Slowest relaxation of a stirred mixture of 3 species

N particles react by
2A ⇌ A + B, k = 6 forward, 2 back
2A ⇌ A + C, k = 1 forward, 1 back
2A ⇌ 2C, k = 1 forward, 1 back
A + B ⇌ A + C, k = 2 forward, 6 back
A + B ⇌ B + C, k = 2 forward, 2 back
B + C ⇌ 2C, k = 1 forward, 3 back
at rates k·nn′/N, or k·n(n − 1)/N for like reactants. Bound the master equation's least nonzero decay rate Δ, over all compositions, as N → ∞.

All bounds are rounded outwards (lower ones down, upper ones up). The percentage width comes from the printed bounds.

Write dp/dt = −Hp/N. Detailed balance holds at A:B:C = 1:3:1, so H is similar to a sum of positive terms hᵢⱼ, one for each pair of particles. Two particles: H = [[16,−2,−1,0,−2], [−12,6,−6,−2,0], [−2,−2,7,0,0], [0,−2,0,3,−6], [−2,0,0,−1,8]] on AA,AB,AC,BC,CC; and H = 0 on any other pair. So a pair term has norm at most 18.425.

Upper bounds. The fractions obey a′ = −9a² + ac + 2bc + 2c², b′ = 6a² − 4ab + 6ac − bc + 3c², c′ = 3a² + 4ab − 7ac − bc − 5c². Near an equilibrium, linear observables are eigenfunctions up to an error of order 1/√N, so each nonzero eigenvalue x of the linearized dynamics is at least Δ. Among the species present, its matrix is minus the Jacobian. For absent species it is instead minus the rate matrix of one such particle in that background, which counts as lost when a reaction leaves two of them. For example, by composition A:B:C,
0:1:0 has [[6,0,−2], [0,0,0], [−2,0,3]], x(x − 2)(x − 7) = 0, so Δ ≤ 2.
1:3:1 has [[17,−2,−11], [−6,5,−9], [−11,−3,20]]/5, x(5x² − 42x + 73) = 0, so Δ ≤ (21 − 2√19)/5 ≤ 2.457.

Lower bounds. H² sums products of pair terms that coincide (≥ 0), share one particle (T) or are disjoint (R ≥ 0). If T + tR ≥ κH for n particles and some fixed t, averaging over the n-subsets of N particles gives T + tR(n − 3)/(N − 3) ≥ κH(N − 2)/(n − 2). For large N the left side is at most H², so Δ ≥ κ/(n − 2). For n = 3, κ is the least generalized eigenvalue away from the zero mode. On the class of connected states on which H acts:
AAA,AAB,AAC,ABB,ABC,ACC,BBC,BCC,CCC: H = [[48,−4,−2,0,0,−2,0,0,0], [−36,28,−12,−4,−3,0,0,−2,0], [−6,−4,30,0,−2,−2,0,0,−6], [0,−12,0,12,−6,0,−4,0,0], [0,−6,−12,−4,16,−18,0,−4,0], [−6,0,−2,0,−3,22,0,0,0], [0,0,0,−4,0,0,6,−6,0], [0,−2,0,0,−2,0,−2,14,−18], [0,0,−2,0,0,0,0,−2,24]], T = [[1614,−212,−82,16,16,−88,0,8,12], [−1908,608,−456,−64,−51,114,8,−24,108], [−246,−152,588,24,−36,−38,0,16,−180], [432,−192,216,80,−66,108,−36,36,0], [288,−102,−216,−44,226,−462,16,−76,36], [−264,38,−38,12,−77,354,0,4,0], [0,24,0,−36,24,0,26,−54,108], [72,−24,48,12,−38,12,−18,144,−486], [12,12,−60,0,2,0,4,−54,402]], κ = −0.1105
That proves nothing.

Lower bounds on Δ as n grows. Knabe's version uses only the n-particle gap ε and the pair term's norm, and the other columns are κ/(n − 2):
n | largest matrix | gap ε of H ≥ | Knabe (ε − 18.425)/(n − 2) | t = 0 | t = 1 | t = 100 | seconds
3 | 9 | 6.256 | none | fails (≈ −0.11) | fails (≈ −0.11) | fails (≈ −0.11) | 0.02
4 | 14 | 7.868 | none | fails (≈ −0.054) | 0.0277 | 0.443 | 0.02
5 | 20 | 8.881 | none | fails (≈ −0.011) | 0.134 | 0.721 | 0.02
7 | 35 | 10.64 | none | 0.0481 | 0.307 | 1.18 | 0.03
10 | 65 | 13.72 | none | 0.103 | 0.525 | 1.64 | 0.04
15 | 135 | 20.66 | 0.171 | 0.155 | 0.838 | 1.939 | 0.09
25 | 350 | 40.33 | 0.952 | 0.203 | 1.34 | 1.9935 | 0.8

So 1.9935 ≤ Δ ≤ 2, a width of 0.33% of the upper bound. A worst state (uncertified) at n = 25, t = 100 has mean composition 1:96:3%, against 0:100:0% for the best equilibrium above.